Delsarte–Yudin and Cohn–Woo three-point bounds for 68 particles on the sphere S⁹ with the Yukawa repulsion exp(−3r)/r

N = 68 classical particles lie on the unit sphere in ℝ¹⁰, and r is the chord between two. The energy E sums exp(−3r)/r over all 2278 pairs, and E₀ is its minimum.

Bounds are rounded outwards (lower ones down, upper ones up). The percentages that pairs and triples leave or close come from the printed bounds.

Write exp(−3r)/r as f(t), with t = x·y = 1 − r²/2. The zonal polynomials of S⁹ are P₁ = t, P₂ = (10t² − 1)/9, P₃ = (4t³ − t)/3, P₄ = (56t⁴ − 24t² + 1)/33, P₅ = (224t⁵ − 140t³ + 15t)/99, … By the addition theorem, each structure factor S_k = 1 + (1/34) Σ_pairs P_k(t) is a sum of squares. For h = Σ c_k P_k,
E = 2312 c₀ − 34 h(1) + Σ_pairs (f − h) + 34 Σ_(k≥1) c_k S_k,
so E₀ ≥ 2312 c₀ − 34 h(1) if h ≤ f and c₁, c₂, … ≥ 0.

Where should h touch f? The uniform moments are ⟨t^j⟩ = 0, 1/10, 0, 1/40, 0, … If S₁ to S_m vanished, a particle's 67 partners would have Σ t^j = 68⟨t^j⟩ − 1 = −1, 29/5, −1, 7/10, −1, … up to j = m. Rule m, the Gauss or Radau quadrature for these sums, puts w partners at each root t of a polynomial. As f's derivatives are nonnegative, its Hermite interpolant there is an h ≤ f. Each has c_k ≥ 0, and proves E₀ ≥ 34 Σ w f. The last column is the rule's own 1 + Σ w P_(m+1)(t), which no real configuration can make negative. All entries are calculated from the unrounded t and w.
m | polynomial | t (w) | f(t) | lower bound | S_(m+1)
1 | 67t + 1 | −0.015 (67) | 0.009773 | 22.26 | −6.4
2 | (t + 1)(55t − 4) | −1 (5.47), 0.073 (61.53) | 0.001239, 0.01235 | 26.06 | −5.9
3 | 95t² + 15t − 8 | −0.380 (26.37), 0.222 (40.63) | 0.004124, 0.01899 | 29.930 | −0.091
4 | (t + 1)(48t² + 7t − 4) | −1 (0.09), −0.371 (26.79), 0.225 (40.12) | 0.001239, 0.004206, 0.01917 | 29.979 | 1.7
At m = 5, 4t³ + 60t² + 9t − 5 has a root outside (−1, 1). Rule 4 has S₆ = 1.8, S₇ = 0.46, S₈ = 0.81, S₉ = 1.1, S₁₀ = 1.2, and nothing negative up to k = 18, so by duality those degrees add nothing.

For an explicit h of degree 4, round the nodes to −1, −0.4, −0.4, 0.2, 0.2 (doubled where h is tangent). Calculated unrounded and shown to 6 decimals, f's divided differences are
order 0: 0.001239, 0.003947, 0.003947, 0.017779, 0.017779
order 1: 0.004513, 0.008486, 0.023053, 0.053279
order 2: 0.006622, 0.024278, 0.050376
order 3: 0.014713, 0.043496
order 4: 0.023985
h = 0.001239 + 0.004513(t + 1) + 0.006622(t + 1)(t + 0.4) + 0.014713(t + 1)(t + 0.4)² + 0.023985(t + 1)(t + 0.4)²(t − 0.2)
= 0.009988 + 0.027141t + 0.047497t² + 0.05309t³ + 0.023985t⁴
= 0.015337 + 0.040414 P₁ + 0.051999 P₂ + 0.039817 P₃ + 0.014134 P₄.
Here f − h = (t + 1)(t + 0.4)²(t − 0.2)² f⁽⁵⁾(ξ)/120 ≥ 0, h(1) = 0.1617 and E₀ ≥ 29.96.

Could real particles follow rule 4? Call its shells A, B, C. The polynomials ℓ_a = Σ ℓ_ak P_k that are 1 on shell a and 0 on the others are 0.0216 + 0.1892 P₁ + 1.1676 P₂, 0.3331 − 2.0684 P₁ − 2.4015 P₂, 0.6453 + 1.8793 P₁ + 1.234 P₂. Sums of their products would be uniform averages, so a pair in shell c, at t, would carry 68 Σ ℓ_ak ℓ_bk P_k(t)/n_k − ℓ_a(1)δ_bc − ℓ_b(1)δ_ac triangles with the other sides a and b, where n_k = 1, 10, 54 counts harmonics. The table uses the unrounded t and ℓ, and takes each triangle on one of its sides.
ab on c | Gram determinant | count
AA on A | −4 | −1.252
AB on A | −1.879 | 3.757
AC on A | −0.601 | −3.413
BB on A | −0.55 | −14.287
BC on A | −0.021 | 37.316
CC on A | −0.202 | 6.219
BB on B | 0.486 | 5.336
BC on B | 0.736 | 20.499
CC on B | 0.724 | 19.494
CC on C | 0.871 | 26.093
The count is negative for AA on A, AC on A and BB on A. The count is positive, although a negative determinant forbids the triangle, for AB on A, BC on A and CC on A.

For three distinct particles x, y, z let u = x·y, v = x·z, p = y·z − uv and q = (1 − u²)(1 − v²). The zonal polynomials of the azimuths about x become Q₀ = 1, Q₁ = p, Q₂ = (9p² − q)/8, Q₃ = (11p³ − 3pq)/8, Q₄ = (143p⁴ − 66p²q + 3q²)/80, Q₅ = (39p⁵ − 26p³q + 3pq²)/16, … Averaged over triples, M_k[i, j] = 66⟨u^i v^j Q_k⟩ + ⟨u^(i+j) (1 − u²)^k⟩ is positive semidefinite, by the same addition theorem, and the Gram determinant requires q ≥ p². A semidefinite program adds this up to total degree D, and interval arithmetic verifies its bound.
D | moments | nearest shells t (w) with w > 0.06, uncertified | lower bound | seconds
8 | 40 | −1 (0.1), −0.76 (0.1), −0.37 (26.8), 0.22 (40.1) | 29.986 | 0.6
10 | 66 | −0.79 (0.2), −0.37 (25), −0.23 (1.9), 0.23 (39.8) | 29.996 | 2.7
12 | 101 | −0.46 (7.3), −0.33 (19.7), 0.05 (1.1), 0.23 (38.8) | 30.007 | 2.5
14 | 146 | −0.53 (1.6), −0.38 (20.6), −0.25 (5.1), 0.2 (15.8), 0.24 (23.9) | 30.010 | 13
16 | 203 | …, −0.42 (14.3), −0.3 (12.8), 0.14 (1.6), 0.23 (37.1), 0.3 (1.1) | 30.011 | 27

The best of 1000 numerical descents has, numerically, 28 kinds of site, with t from −0.639 to 0.376. Its verified energy gives 30.011 ≤ E₀ ≤ 30.282. Random positions average 39.670, so the correlation energy (the amount that the upper bound saves) is 9.388. Pairs alone leave 3.2% of the correlation energy. Triples close 2.3% of that at D = 8, 5.6% at D = 10, 9.2% at D = 12, 10.2% at D = 14 and 10.6% at D = 16, leaving 2.9%.

At D = 12 the gain over pairs (uncertified) falls to 34% without M₁, 47% without M₂ and 27% without M₃. It stays above 95% without any one of q ≥ p², M₀, M₄ and M₅. These tests don't cover the other constraints. At D = 16, S₁ to S₆ are 0, 0.00012, 0, 0.0061, 1.7, 1.6 in the relaxed optimum (where 0 means under 10⁻⁴) and 9.9×10⁻⁷, 0.0010, 0.038, 0.17, 1.7, 1.4 in the trial. On the trial, the certificate's slack comes from M₃ (45%), penalized triangles (19%), M₂ (15%), M₄ (8%), M₁ (7%), M₀ (6%) and smaller terms (under 1%). No pair's slack can exceed the gap, so interval bounds on it show that a ground state has every r ≥ 0.29.